Intermediate Hamiltonians for the exponential well

In the continuum in three dimensions, H = −∇² + V(r) (ħ = 1, mass ½), with V(r) = −60e^(−r). Bound the lowest level E with ℓ = 0 and with ℓ = 1, by splitting off a solvable Coulomb Hamiltonian H₀ and projecting the rest on N functions. Errors, in brackets, are relative to the binding energy.

Bounds are rounded outwards (lower ones down, upper ones up), and the Sturmians' κ and Z in the safe direction. Errors come from the printed numbers.

Write H = H₀ + W with W > 0. By Cauchy–Schwarz, W ≥ Σ|i⟩(B⁻¹)ᵢⱼ⟨j| for any N functions, where Bᵢⱼ = ⟨i|1/W|j⟩. Bazley takes H₀'s lowest eigenstates, so the levels are bounded below by those of an N×N matrix, but capped at the first level of H₀ that is left out. Ritz's upper bound uses ⟨i|W|j⟩ in place of B⁻¹. Integrals and eigenvalues are enclosed in interval arithmetic, and errors are measured from the middle of a validated node count's interval. The tables give that matrix's lowest eigenvalue, the cap, and the resulting bounds.

For ℓ = 0, −29.767434 < E < −29.767433, and the next level is between −14.26 and −14.25. The base potential −23/r leaves W = 23/r − 60e^(−r). H₀'s levels begin −529/4, −529/16 and −529/36, and its first two reduced radial functions are r e^(−23r/2) and (1 − 23r/4)r e^(−23r/4). In the first, ⟨1/W⟩ ≈ 0.00961495, whose inverse 104.005 replaces ⟨W⟩ = 243869/1152 ≈ 211.692. For N = 2, with normalized functions, B ≈ [[0.00961495, −0.00883238], [−0.00883238, 0.202561]] and B⁻¹ ≈ [[108.344, 4.72420], [4.72420, 5.14278]].
N | matrix's lowest | cap | lower | Ritz | lower, next level
1 | −28.25 | −529/16 | −33.1 (11%) | 80 (369%) | −33.1 (132%)
2 | −31.05 | −529/36 | −31.1 (4.5%) | −29.26 (1.7%) | −20.8 (46%)
3 | −31.01 | −529/64 | −31.1 (4.5%) | −29.28 (1.6%) | −18.0 (26%)
4 | −31.00 | −5.29 | −31.0 (4.1%) | −29.29 (1.6%) | −17.0 (19%)
6 | −30.99 | −529/196 | −31.0 (4.1%) | −29.29 (1.6%) | −16.5 (16%)
The cap sets the lower bound on E at N = 1.

The deeper base −75/r, tuned for N = 6, has the levels −5625/4, −5625/16 and −625/4. In its lowest state, ⟨1/W⟩ ≈ 0.000555730, whose inverse 1799.43 replaces ⟨W⟩ = 302326875/109744 ≈ 2754.84. For N = 2, with normalized functions, B ≈ [[0.0005557302, −0.0002204557], [−0.0002204557, 0.002431755]] and B⁻¹ ≈ [[1866.56, 169.217], [169.217, 426.566]].
N | matrix's lowest | cap | lower | Ritz | lower, next level
1 | 393.2 | −5625/16 | −352 (1080%) | 1349 (4630%) | −352 (2370%)
2 | 11.24 | −625/4 | −157 (427%) | 36.5 (223%) | −157 (1000%)
3 | −25.97 | −5625/64 | −87.9 (195%) | −22.7 (24%) | −87.9 (517%)
4 | −29.868 | −56.25 | −56.3 (89%) | −29.45 (1.1%) | −56.3 (295%)
6 | −29.9504 | −5625/196 | −29.96 (0.65%) | −29.65 (0.39%) | −28.7 (101%)
The cap sets the lower bound on E at N = 1, 2, 3 and 4.

Bound Coulomb states are not complete, but the Sturmians Sₙ, which are r e^(−κr) times Laguerre polynomials orthonormal in the weight 1/r, are. With a base −Z/r, they make H₀ + κ² diagonal, with entries 2κ(n + 1) − Z for n = 0, 1, …. Projecting W on Sₙ/r then proves E ≥ −κ² if that diagonal plus B⁻¹ is positive, and no omitted entry is negative. Any Z ≥ 23 keeps W positive, and Z is taken about as large as the omitted entries allow. The Ritz column uses its own κ, at which −κ² is its result. For N = 1, κ = 5.75 and Z = 23 give the entries −11.5 and 0, and B⁻¹ ≈ 12.6854 lifts the first to 1.2. For N = 2, κ = 5.4573 and Z = 32.7 give the entries −21.7854, −10.8708 and 0.0438. Then B ≈ [[0.04305269, −0.009909772], [−0.009909772, 0.05751771]], and the sum [[2.40113, 4.16712], [4.16712, 7.23311]] has determinant 0.0027.
N | κ | Z | lower | Sturmian Ritz | time
1 | 5.75 | 23 | −33.1 (11%) | −22.0 (26%) | 80 ms
2 | 5.4573 | 32.7 | −29.783 (0.052%) | −29.34 (1.4%) | 0.2 s
3 | 5.456052 | 43 | −29.7686 (0.0039%) | −29.752 (0.052%) | 0.3 s
4 | 5.4559633 | 54 | −29.76754 (0.00036%) | −29.7658 (0.0055%) | 0.4 s
From below, two Sturmians beat the best result with six bound states.

For ℓ = 1, −19.319352 < E < −19.319351, and the next level is between −8.676 and −8.675. With the base −23/r, H₀'s levels begin −529/16, −529/36 and −529/64, and its first two reduced radial functions are r²e^(−23r/4) and (1 − 23r/12)r²e^(−23r/6). In the first, ⟨1/W⟩ ≈ 0.13030803, whose inverse 7.67412 replaces ⟨W⟩ = 26.580108608. For N = 2, with normalized functions, B ≈ [[0.130308, −0.158411], [−0.158411, 0.669941]] and B⁻¹ ≈ [[10.7700, 2.54661], [2.54661, 2.09483]].
N | matrix's lowest | cap | lower | Ritz | lower, next level
1 | −25.39 | −529/36 | −25.4 (31%) | −6.4 (67%) | −14.70 (69%)
2 | −22.92 | −529/64 | −23.0 (19%) | −18.1 (6.3%) | −11.98 (38%)
3 | −22.06 | −5.29 | −22.1 (14%) | −18.56 (3.9%) | −11.92 (37%)
4 | −21.704 | −529/144 | −21.8 (13%) | −18.70 (3.2%) | −11.83 (36%)
6 | −21.42 | −529/256 | −21.5 (11%) | −18.80 (2.7%) | −11.70 (35%)

The deeper base −69/r, tuned for N = 6, has the levels −4761/16, −529/4 and −4761/64. In its lowest state, ⟨1/W⟩ ≈ 0.00240253, whose inverse 416.228 replaces ⟨W⟩ ≈ 543.113. For N = 2, with normalized functions, B ≈ [[0.00240253, −0.000983441], [−0.000983441, 0.00685652]] and B⁻¹ ≈ [[442.190, 63.4239], [63.4239, 154.944]].
N | matrix's lowest | cap | lower | Ritz | lower, next level
1 | 118.7 | −529/4 | −133 (588%) | 246 (1370%) | −133 (1430%)
2 | −4.31 | −4761/64 | −74.4 (285%) | 4.4 (123%) | −74.4 (758%)
3 | −18.388 | −47.61 | −47.7 (147%) | −17.6 (8.9%) | −47.7 (450%)
4 | −19.319763 | −529/16 | −33.1 (71%) | −19.3162 (0.016%) | −33.1 (282%)
6 | −19.32058 | −4761/256 | −19.3206 (0.0065%) | −19.3178 (0.0080%) | −18.60 (114%)
The cap sets the lower bound on E at N = 1, 2, 3 and 4.

With Sturmians, the entries are 2κ(n + 2) − Z. For N = 1, κ = 4.406 and Z = 26.4 give the entries −8.776 and 0.036, and B⁻¹ ≈ 8.77759 lifts the first to 0.0016. For N = 2, κ = 4.3973 and Z = 35 give the entries −17.4108, −8.6162 and 0.1784. Then B ≈ [[0.05506527, −0.01141602], [−0.01141602, 0.06104747]], and the sum [[1.48192, 3.53298], [3.53298, 8.42517]] has determinant 0.0035.
N | κ | Z | lower | Sturmian Ritz | time
1 | 4.406 | 26.4 | −19.413 (0.48%) | −16.8 (13%) | 90 ms
2 | 4.3973 | 35 | −19.337 (0.091%) | −19.280 (0.20%) | 0.2 s
3 | 4.39564 | 43 | −19.3217 (0.012%) | −19.288 (0.16%) | 0.3 s
4 | 4.395392 | 52 | −19.31948 (0.00067%) | −19.3158 (0.018%) | 0.5 s
From below, four Sturmians beat the best result with six bound states.